Heat-bath dynamics of sequences of 5 letters with forbidden neighbours

Each site of an infinite chain holds one of a, b, c, d, e. There may be no string ae, be, cd, dc, ea or eb. All allowed configurations have equal weight. At rate 1 each site is redrawn given all the others. Bound the generator's gap Δ in equilibrium.

All bounds are rounded outwards (lower ones down, upper ones up). The percentage width comes from the printed bounds, as does the percentage after “at least”, which is rounded down.

Minus the generator is H = Σhᵢ, with projectors hᵢ = 1 − (conditional average over site i). In each context, with a dot for that site, the odds of a:b:c:d:e are
1:1:1:1:0 in a·a a·b b·a b·b
1:1:1:0:0 in a·c b·c c·a c·b
1:1:0:1:0 in a·d b·d d·a d·b
0:0:1:1:0 in a·e b·e e·a e·b
1:1:1:0:1 in c·c
1:1:0:0:1 in c·d d·c
0:0:1:0:1 in c·e e·c
1:1:0:1:1 in d·d
0:0:0:1:1 in d·e e·d
0:0:1:1:1 in e·e
The moves connect all fillings of 2 or more sites, so only constants are invariant.

Path coupling gives Δ ≥ κ if a one-site difference between two copies always heals faster, by κ, than it spreads. The same update rule extends to forbidden configurations, so the copies may pass through those. The difference heals at rate 1, and spreads at the total variation by which it shifts a neighbour's law. When the site beyond is a, b, c, d, e, that is:
difference | either side | worst total
a/b | 0, 0, 0, 0, 0 | 0
a/c | 1/4, 1/4, 1/4, 1/3, 1/2 | 1
a/d | 1/4, 1/4, 1/3, 1/4, 1/2 | 1
a/e | 1/2, 1/2, 2/3, 2/3, 1/3 | 4/3
b/c | 1/4, 1/4, 1/4, 1/3, 1/2 | 1
b/d | 1/4, 1/4, 1/3, 1/4, 1/2 | 1
b/e | 1/2, 1/2, 2/3, 2/3, 1/3 | 4/3
c/d | 1/3, 1/3, 1/4, 1/4, 1/2 | 1
c/e | 2/3, 2/3, 1/2, 2/3, 1/3 | 4/3
d/e | 2/3, 2/3, 2/3, 1/2, 1/3 | 4/3
So κ = 1 − 4/3 = −1/3, which fails.

H² is H plus anticommutators, and only nearby ones can be negative. They obey {hᵢ,hⱼ} ≥ −c(hᵢ + hⱼ), with c the largest canonical correlation below 1 between the two sites, given the rest. The leading cases, one for each nonzero value:
context | joint weights | c²
a··a | [[1,1,1,1,0], [1,1,1,1,0], [1,1,1,0,0], [1,1,0,1,0], [0,0,0,0,0]] | (36x − 1)(9x − 1) = 0, x = 1/9
a··c | [[1,1,1,0,0], [1,1,1,0,0], [1,1,1,0,1], [1,1,0,0,1], [0,0,0,0,0]] | 216x² − 48x + 1 = 0, x = (4 + √10)/36
a··e | [[0,0,1,1,0], [0,0,1,1,0], [0,0,1,0,1], [0,0,0,1,1], [0,0,0,0,0]] | (6x − 1)(3x − 1) = 0, x = 1/3
c··c | [[1,1,1,0,0], [1,1,1,0,0], [1,1,1,0,1], [0,0,0,0,0], [0,0,1,0,1]] | 144x² − 49x + 1 = 0, x = (49 + 5√73)/288
c··d | [[1,1,0,1,0], [1,1,0,1,0], [1,1,0,0,1], [0,0,0,0,0], [0,0,0,1,1]] | 324x² − 153x + 16 = 0, x = (17 + √33)/72
c··e | [[0,0,1,1,0], [0,0,1,1,0], [0,0,1,0,1], [0,0,0,0,0], [0,0,1,1,1]] | 144x² − 46x + 1 = 0, x = (23 + √385)/144
e··e | [[0,0,0,0,0], [0,0,0,0,0], [0,0,1,0,1], [0,0,0,1,1], [0,0,1,1,1]] | (36x − 1)(4x − 1) = 0, x = 1/4
So c ≤ 0.578: H² ≥ (1 − 2c)H has coefficient −0.156 and fails.

The transfer matrix on a, b, c, d, e is [[1,1,1,1,0], [1,1,1,1,0], [1,1,1,0,1], [1,1,0,1,1], [0,0,1,1,1]]. From x(x − 1)(x³ − 4x² − x + 6) = 0 its top eigenvalue is 3.856, with eigenvector (1, 1, 0.9279, 0.9279, 0.6498). Unrounded, these give P(a) = 0.241, P(b) = 0.241, P(c) = 0.208, P(d) = 0.208, P(e) = 0.102.

Upper bounds. A test function Σₓe^(ikx)uₓ gives Δ ≤ f/S, its Dirichlet form over its variance, per site. Below, [w] is 1 where the string w occurs and 0 elsewhere. For u = [e] at k = 0, f sums probability × rate × |change|² over one direction of each move that contributes: c(e→a)c 0.01397 × 1/4 × 1; c(e→a)d 0.01397 × 1/3 × 1; c(e→b)c 0.01397 × 1/4 × 1; c(e→b)d 0.01397 × 1/3 × 1; c(e→c)c 0.01397 × 1/4 × 1; c(e→c)e 0.009787 × 1/2 × 1; d(e→a)c 0.01397 × 1/3 × 1; d(e→a)d 0.01397 × 1/4 × 1; d(e→b)c 0.01397 × 1/3 × 1; d(e→b)d 0.01397 × 1/4 × 1; d(e→d)d 0.01397 × 1/4 × 1; d(e→d)e 0.009787 × 1/2 × 1; e(e→c)c 0.009787 × 1/2 × 1; e(e→c)e 0.006854 × 1/3 × 1; e(e→d)d 0.009787 × 1/2 × 1; e(e→d)e 0.006854 × 1/3 × 1. S is the Fourier sum of the covariances at all distances, and both come from unrounded values. The best few distinct bounds from each length of string, with k the best multiple of π/2 or π/3 for each u:
u | mean | covariance at distance 0, 1, … | k | S | f | Δ ≤
[e] | 0.102 | 0.0915, 0.0160, 0.0102 | 0 | 0.151 | 0.0637 | 0.422
[a] − [e] | 0.139 | 0.324, 0.0696, 0.0239 | 0 | 0.536 | 0.265 | 0.495
[c] − [d] | 0 | 0.416, 0.108, 0.0279 | 0 | 0.7065 | 0.3488 | 0.494
[c] − [e] | 0.106 | 0.298, −0.00637, 0.0261 | π | 0.371 | 0.230 | 0.620
[ce] | 0.0377 | 0.0363, −0.00142, 0.00111 | 0 | 0.0357 | 0.0349 | 0.978
[ee] | 0.0264 | 0.0257, 0.00616, 0.00108 | 0 | 0.04206 | 0.03785 | 0.900
Optimizing u on 2, 3, 4 sites (14, 54, 208 parameters, 0.2 s) gives Δ ≤ 0.346, 0.321, 0.320 at k = 0.

Lower bounds. Let εₘ be the least nonzero level of m consecutive terms with the worst fixed boundary. Terms more than 1 apart commute, so their products are ≥ 0, and ‖h‖ ≤ 1. Squaring the block and adding its translates, as Knabe did, then gives Δ ≥ (mεₘ − 1)/(m − 1). Gosset and Mozgunov's weights j(m + 1 − j) on the terms give (25/21)(ε₄ − 1/5) at m = 4. A semidefinite program also finds a γ for which H² − γH splits into positive m-term pieces and positive distant products, so Δ ≥ γ.
m | largest matrix | εₘ ≥ | that boundary | Knabe | Gosset–Mozgunov | unknowns in the program | γ | seconds
2 | 14 | 0.4226 | a…e | none | none | 77 | fails (≈ −0.14) | 0.07
3 | 54 | 0.3661 | c…e | 0.0491 | 0.0918 | 1507 | 0.269 | 1
4 | 206 | 0.3529 | e…e | 0.1372 | 0.182 | – | not run | 0.3

So 0.269 ≤ Δ ≤ 0.320, a width of 16% of the upper bound. The level ε₄ exceeds Δ by at least 10%.